Proving the ground-state spin of a dimer of σ-, π- and δ-bonded ions with four electrons as the hopping varies

The cluster has eight orbitals and four electrons, with model parameters in eV:
- ions A and B: orbitals σ, π, π′ and δ at ε = 0, with σ raised by 0.3; U = 3, J = 0.7
Each atom has Σ εᵢnᵢ + U Σ nᵢ↑nᵢ↓, plus Kanamori's (U − 5J/2)nᵢnⱼ − 2J Sᵢ·Sⱼ + J(c†ᵢ↑c†ᵢ↓cⱼ↓cⱼ↑ + h.c.) for each pair of its orbitals. The hopping −t Σσ (c†ᵢσ cⱼσ + h.c.) has t = 2.8 for A(σ)–B(σ); t = 1.4 for A(π)–B(π) and A(π′)–B(π′); t = 0.35 for A(δ)–B(δ).

Let H(λ) be this Hamiltonian with every hopping multiplied by λ. E(S) is the finite model's lowest energy with four electrons and total spin S. Which spin is lowest at each point of 0.4 ≤ λ ≤ 1?

Lower bounds are rounded down, intervals where the spin is proved are rounded inwards, and those that contain a crossing outwards. Percentages come from the printed intervals.

Values on a grid prove nothing in between, but each E is a minimum of functions linear in λ, and so is concave. It therefore lies above the chord through any two lower bounds, between their points, and below the straight line ⟨H(λ)⟩ of any one trial state, whose slope is that state's hopping energy per unit λ. The lower bounds below come from verified Cholesky factorizations (the numbers of multiplets are 378 for S = 1 and 70 for S = 2; 0.2 s in all), and the lines from the lowest state at each point, rounded upwards.

λ | E(1) ≥ | line above E(1) | E(2) ≥ | line above E(2) | other spins ≥
0.4 | 0.8192 | 2.9631 − 5.3596λ | 0.3152 | 2.5323 − 5.5423λ | 1.0807
0.68 | −1.2528 | 4.0085 − 7.737λ | −1.2687 | 2.633 − 5.7377λ | −0.8194
0.6878 | −1.3132 | 4.0166 − 7.7488λ | −1.3135 | 2.6352 − 5.7408λ | −0.8768
1 | −3.7857 | 4.2592 − 8.0448λ | −3.1208 | 2.7049 − 5.8255λ | −3.2679

The lines above E(2) from λ = 0.4 and 0.68 meet at λ ≈ 0.51535, at a height of −0.3239. The nearest rival chord, under E(1), is at −0.0344 there and clears both ends too, so S = 2 on that whole interval. Between λ = 0.4 and 0.68, the chord under E(1) minus the line 2.5323 − 5.5423λ above E(2) goes from 0.50382 to −0.016336, which gives S = 2 from 0.4 up to 0.671. Between λ = 1 and 0.6878, the chord under E(2) minus the line 4.2592 − 8.0448λ above E(1) goes from 0.6648 to −0.03948656, which gives S = 1 from 1 down to 0.706. The points were chosen one at a time, each near the middle of a long stretch that was still open. Using every interval's chords and the lines from its two ends, they decide this much:

point added | proved | share of the range left open
0.4 and 1 | S = 2 on (0.4, 0.64); S = 1 on (0.714, 1) | 12%
0.68 | S = 2 on (0.4, 0.6872); S = 1 on (0.6883, 1) | 0.18%
0.6878 | S = 2 on (0.4, 0.68785); S = 1 on (0.68805, 1) | 0.033%

The quintet and the triplet cross somewhere in 0.68785 ≤ λ ≤ 0.68805. At λ = 0.6878 their lines' slopes are −5.7408 and −7.7488, so raising λ favours the triplet.